The best order of 8 unequal ions on a ring

8 classical particles move on a circle of radius 1: 3 of kind A (charge q = 2), 2 of kind B (charge q = 3) and 3 of kind C (charge q = 9). A pair at chord distance r adds qq′/r. Find the order in the ground state, and enclose its energy E₀.

Bounds, including the cost of other orders, are rounded outwards (lower ones down, upper ones up), and the closest rival's energy down and its slack up. Percentages come from the printed bounds.

Clusters first. Each pair is best off diametrically opposite, which gives AA 3 × 2, AB 6 × 3, AC 9 × 9, BB 1 × 4.5, BC 6 × 13.5, CC 3 × 40.5. So E₀ ≥ 312. The sum of a triple's three such pair energies has the minimum (certified as below) AAA 6.928 (×1), AAB 9.206 (×6), AAC 22.265 (×9), ABB 12.079 (×3), ABC 28.524 (×18), ACC 64.564 (×9), BBC 35.587 (×3), BCC 75.937 (×6), CCC 140.296 (×1). Each pair lies in 6 triples, and dividing the total by 6 gives E₀ ≥ 349.32. The 70 clusters of 4, divided by 15, give 379.13. The 56 clusters of 5, divided by 20, give 404.94.

In a fixed cyclic order a pair's angle θ stays between 0 and 2π, and with r = 2 sin(θ/2) its energy has a second derivative of at least (1/8)qq′. Under shifts δ with Σqδ = 0, the pairs' Taylor terms ½ × (1/8)qq′(δ − δ′)² add up to (39/16)Σqδ², as Σq = 39. So trial angles with net torques G (per radian) bound their whole order by E ≥ E_trial − Σ (4/39)G²/q. Take ABCBACAC at 0, 31.25, 83.62, 135.99, 167.24, 214.59, 263.62, 312.65 degrees. For each later particle, a row gives the distance, the pair energy and the torque on that particle, each calculated from the angles.
A₁ | 0.53868, 11.138336, 19.91297 | 1.33333, 13.500083, 7.54686 | 1.8543, 3.235718, 0.65382 | 1.98761, 2.012464, 0.11251 | 1.90957, 9.426189, −1.46751 | 1.49072, 2.683268, −1.19998 | 0.8031, 22.413249, −25.5597
B₂ | 0.88254, 30.593449, 31.1076 | 1.58394, 5.682033, 2.19025 | 1.8543, 3.235718, 0.65382 | 1.99915, 13.505736, −0.19688 | 1.79475, 3.343088, −0.82196 | 1.26676, 21.31419, −13.02043
C₃ | 0.88254, 30.593449, 31.1076 | 1.33333, 13.500083, 7.54686 | 1.81971, 44.512701, 10.14984 | 2, 9, 0 | 1.81971, 44.512701, −10.14984
B₄ | 0.53868, 11.138336, 19.91297 | 1.26676, 21.31419, 13.02043 | 1.79475, 3.343088, 0.82196 | 1.99915, 13.505736, 0.19688
A₅ | 0.8031, 22.413249, 25.5597 | 1.49072, 2.683268, 1.19998 | 1.90957, 9.426189, 1.46751
C₆ | 0.82986, 21.69033, 23.78104 | 1.51011, 53.63862, 23.28903
A₇ | 0.82986, 21.69033, 23.78104
particle | G | slack
A₁ | 0.00103 | 5.4×10⁻⁸
B₂ | 0.00057 | 1.1×10⁻⁸
C₃ | 0 | 0
B₄ | −0.00057 | 1.1×10⁻⁸
A₅ | −0.00103 | 5.4×10⁻⁸
C₆ | −0.00449 | 2.3×10⁻⁷
A₇ | 0 | 0
C₈ | 0.00449 | 2.3×10⁻⁷
The rows' pair energies sum to 64.409307 + 77.674214 + 142.118934 + 49.30135 + 34.522706 + 75.32895 + 21.69033. The minimum for ABCBACAC is therefore in [465.045790, 465.045791].

trial for ABCBACAC | lower | upper | gap/E₀
equal spacing | 395 | 472 | 17%
equilibrium rounded to 5° | 461.0 | 465.5 | 0.97%
equilibrium rounded to 1° | 464.87 | 465.07 | 0.043%
equilibrium rounded to 0.1° | 465.0429 | 465.0461 | 0.00069%
Measured from the final upper bound, the cluster bounds leave 33%, 25%, 18% and 13%.

The closest rival, ABCABCAC, taken at 0, 31.24, 83.56, 130.79, 162.03, 214.52, 263.61, 312.66, has the torques 0.00568, 0.0045, −0.01547, 0.00624, 0.00029, 0.01601, −0.00775, −0.0095, so it can't go below its energy less its slack, 465.04961 − 0.00002 = 465.04959. Certifying all 38 orders (up to rotation and reflection) at their equilibria, in interval arithmetic, took 0.1 s. The table has the lowest 14 and the highest two.
rank | order | spacings, each to the nearest degree | E, at least
1 | ABCBACAC | 31, 52, 52, 31, 47, 49, 49, 47 | 465.045790
2 | ABCABCAC | 31, 52, 47, 31, 52, 49, 49, 47 | 465.04961
3 | ABCACBAC | 31, 52, 49, 49, 52, 31, 47, 47 | 465.05462
4 | AACACBBC | 27, 47, 49, 49, 53, 35, 52, 47 | 465.0753
5 | AACBACBC | 27, 47, 52, 31, 47, 54, 54, 47 | 465.1452
6 | AACABCBC | 27, 47, 47, 31, 52, 54, 54, 47 | 465.149
7 | ABBCACAC | 30, 34, 52, 49, 49, 49, 49, 47 | 465.254
8 | ABACACBC | 30, 30, 47, 49, 49, 54, 54, 47 | 465.326
9 | ABCACACB | 30, 52, 49, 49, 49, 49, 52, 30 | 465.440
10 | AABCBCAC | 26, 30, 52, 54, 54, 49, 49, 46 | 465.543
11 | AABCACBC | 26, 30, 52, 49, 49, 54, 54, 46 | 465.543
12 | AAACBCBC | 26, 26, 46, 54, 54, 54, 54, 46 | 465.650
13 | ABACBACC | 30, 30, 47, 52, 31, 48, 75, 47 | 466.17
14 | ABACABCC | 30, 30, 47, 47, 31, 53, 75, 47 | 466.19
37 | AAABBCCC | 25, 25, 28, 34, 52, 75, 75, 46 | 468.52
38 | AAABCCCB | 24, 24, 29, 51, 75, 75, 51, 29 | 468.81
The first equilibrium's energy is at most 465.045791. So 465.045790 ≤ E₀ ≤ 465.045791, and the ground state is ABCBACAC. Any inequivalent order costs at least 0.0038 more, about 0.00082% of E₀.